An electron in a tetragonal nanocrystal with 10 facets

In nm, the crystal is cut out by z ≤ 1 and x + y + 2z ≤ 4, with their images under all sign changes and the exchange of x and y. Bound the lowest eigenvalue λ of the continuum −∇² with hard walls, and the confinement energy 38.1λ/m meV for an effective mass of m = 0.2 electron masses.

Bounds are rounded outwards (lower ones down, upper ones up). Gaps, percentages and energies in meV come from the printed bounds.

facet | copies | corners | area | distance from (0, 0, 0) | copies×area/distance
z = 1 | 2 | (0, −2, 1), (2, 0, 1), (0, 2, 1), (−2, 0, 1) | 8 | 1 | 16
x + y + 2z = 4 | 8 | (2, 0, 1), (4, 0, 0), (0, 4, 0), (0, 2, 1) | 3√6 | 2√6/3 | 36

The volume is 16/3 + 32 = 112/3, and a ball of that volume has a lower level (Faber–Krahn), so λ ≥ 2.295. A trial state that is constant on scaled copies of the surface gives λ ≤ π²Σ(area/distance)/(3×volume) ≈ π²×52.000/(3×37.333), at most 4.583.

The section at height z or −z has the area S = 32 − 32z + 8z² for 0 ≤ z ≤ 1. By Faber–Krahn in the plane it costs at least V = (2.4048255…)²π/S, so the lowest level of −f″ + Vf is a lower bound. With each slab's least V, integrate −f″ + Vf = 3.25f downwards from f(1) = 0:

down to z | largest S | V ≥ | −f′/f
0.95 | 8.820 | 2.05 | 20.0
0.9 | 9.680 | 1.87 | 9.95
0.85 | 10.58 | 1.71 | 6.59
0.8 | 11.52 | 1.57 | 4.89
0.75 | 12.50 | 1.45 | 3.86
0.7 | 13.52 | 1.34 | 3.15
0.65 | 14.58 | 1.24 | 2.64
0.6 | 15.68 | 1.15 | 2.24
0.55 | 16.82 | 1.08 | 1.91
0.5 | 18.00 | 1.00 | 1.64
0.45 | 19.22 | 0.945 | 1.41
0.4 | 20.48 | 0.887 | 1.21
0.35 | 21.78 | 0.834 | 1.02
0.3 | 23.12 | 0.785 | 0.857
0.25 | 24.50 | 0.741 | 0.701
0.2 | 25.92 | 0.700 | 0.554
0.15 | 27.38 | 0.663 | 0.413
0.1 | 28.88 | 0.629 | 0.276
0.05 | 30.42 | 0.597 | 0.141
0 | 32.00 | 0.567 | 0.0063

With no node and f still growing at the middle, λ ≥ 3.25. Among states even under x → −x, y → −y and z → −z, Liu's Crouzeix–Raviart bound (11332 faces) puts the first two levels above 3.37 and 6.07. Given the second, Lehmann–Goerisch turns each Ritz upper bound into a lower one, here with polynomials on 50 tetrahedra:

degree | functions | lower | upper | gap/upper | time
2 | 84 | 3.53 | 3.68 | 4.1% | 10 ms
3 | 263 | 3.6127 | 3.6205 | 0.22% | 20 ms
4 | 600 | 3.6164 | 3.6184 | 0.055% | 70 ms
6 | 1948 | 3.61747 | 3.61779 | 0.0088% | 0.4 s

With 3.61747 ≤ λ ≤ 3.61779, the energy is 689.128 to 689.189 meV, of which Faber–Krahn proves 63% and the slices 90%. The lowest level that is odd under x → −x lies in [5.2871, 5.2916], by the same method, so it is 318.00 to 318.93 meV higher. The lowest level that is odd under z → −z lies in [11.238, 11.315], by the same method, so it is 1451 to 1467 meV higher.